Valence bonds for a Heisenberg magnet on a graph of six sites and nine bonds

Site i has spin sᵢ and spin vector Sᵢ (ħ = 1). Enclose the lowest level E₀ of total spin 0, for
  (a) H = S₁·S₂ + 2S₁·S₃ + S₁·S₄ + 3S₂·S₄ + 3S₂·S₅ + 2S₃·S₅ + S₃·S₆ + 3S₄·S₅ + 2S₅·S₆, with all spins 1/2
  (b) H = 2S₁·S₂ + 2S₁·S₃ + 2S₁·S₄ + S₂·S₄ + S₂·S₅ + 5S₃·S₅ + S₃·S₆ + S₄·S₅ + 5S₅·S₆, with all spins 1/2
  (c) H = S₁·S₂ + S₁·S₃ + S₁·S₄ + S₂·S₄ + S₂·S₅ + 2S₃·S₅ + S₃·S₆ + S₄·S₅ + S₅·S₆, with all spins 1/2

Bounds, including those on percentages, are rounded outwards (lower ones down, upper ones up). Percentages come from the rounded numbers as printed.

(a) Let (i j) be the singlet ↑ᵢ↓ⱼ − ↓ᵢ↑ⱼ. A basis is a = (1 2)(3 4)(5 6), b = (1 6)(2 3)(4 5), c = (1 2)(3 6)(4 5), d = (1 4)(2 3)(5 6), e = (1 6)(2 5)(3 4). The operator Tᵢⱼ = ½ − 2Sᵢ·Sⱼ is 1 minus the swap, and crossed bonds reduce by (1 3)(2 4) = (1 2)(3 4) + (1 4)(2 3). It turns a, b, c, d, e into
  T₁₂: 2a, −c, 2c, −a, −a
  T₁₃: a + d, b + c, b + c, a + d, −a − b − c − d
  T₁₄: −d, −d, a + b + c + d + e, 2d, a + b + c + d + e
  T₂₄: a + d, b + e, −a − b − d − e, a + d, b + e
  T₂₅: −e, −e, a + b + c + d + e, a + b + c + d + e, 2e
  T₃₅: a + c, b + e, a + c, −a − b − c − e, b + e
  T₃₆: −c, −c, 2c, a + b + c + d + e, a + b + c + d + e
  T₄₅: −c, 2b, 2c, −b, −b
  T₅₆: 2a, −d, −a, 2d, −a
Here H = 9/2 + K/2 with K = −T₁₂ − 2T₁₃ − T₁₄ − 3T₂₄ − 3T₂₅ − 2T₃₅ − T₃₆ − 3T₄₅ − 2T₅₆, and
  Ka = −13a + 2c − 4d + 3e
  Kb = −13b + 3d − 2e
  Kc = −a − 3b − 18c − d − e
  Kd = −6a + b − 2c − 15d − 2e
  Ke = 3a − 2b − 13e

The characteristic polynomial is x⁵ + 72x⁴ + 2024x³ + 27624x² + 181572x + 453456 = (x² + 34x + 282)(x³ + 38x² + 450x + 1608). At x = −18 − u, x³ + 38x² + 450x + 1608 is −(u³ + 16u² + 54u + 12), which has no zero for u ≥ 0. The lowest root is −17 − √7 ≈ −19.6458. Hence E₀ = −4 − √7/2 ≈ −5.3229. The best single pairing, (1 3)(2 4)(5 6), has −21/4, so resonance supplies about 1.4% of E₀.

(b) Here H = 5 + K/2 with K = −2T₁₂ − 2T₁₃ − 2T₁₄ − T₂₄ − T₂₅ − 5T₃₅ − T₃₆ − T₄₅ − 5T₅₆, and
  Ka = −22a − 3c − d + e
  Kb = −10b + c + 7d − 5e
  Kc = −2a − 4b − 18c − 2d − 2e
  Kd = 2a + 4b + 3c − 19d + 3e
  Ke = 6a − 6b − c − d − 11e

The characteristic polynomial is x⁵ + 80x⁴ + 2448x³ + 35320x² + 234656x + 547008 = (x + 22)(x² + 22x + 84)(x² + 36x + 296). The factor x² + 36x + 296 first vanishes at −18 − 2√7 ≈ −23.29 and x² + 22x + 84 first vanishes at −11 − √37 ≈ −17.08. The lowest root is −18 − 2√7 ≈ −23.2915. Hence E₀ = −4 − √7 ≈ −6.6458. The best single pairing, (1 3)(2 4)(5 6), has −6, so resonance supplies about 9.7% of E₀.

(c) Here H = 5/2 + K/2 with K = −T₁₂ − T₁₃ − T₁₄ − T₂₄ − T₂₅ − 2T₃₅ − T₃₆ − T₄₅ − T₅₆, and
  Ka = −8a − d + e
  Kb = −6b + c + 2d − 2e
  Kc = −2a − 2b − 11c − d − e
  Kd = −a + b − 8d
  Ke = a − 3b − c − d − 7e

The characteristic polynomial is x⁵ + 40x⁴ + 624x³ + 4716x² + 17096x + 23360 = (x + 8)(x + 10)(x³ + 22x² + 148x + 292). At x = −10.8 − u, x³ + 22x² + 148x + 292 is −(u³ + 10.4u² + 22.72u + 0.032), and at x = −10.79 it has the other sign, about 0.19. The factor x + 10 vanishes at −10 and x + 8 vanishes at −8. So the lowest root lies between −10.8 and −10.79. Hence −2.9 ≤ E₀ ≤ −2.895. The best single pairing, (1 6)(2 4)(3 5), has −9/4, so resonance supplies between 22% and 23% of E₀.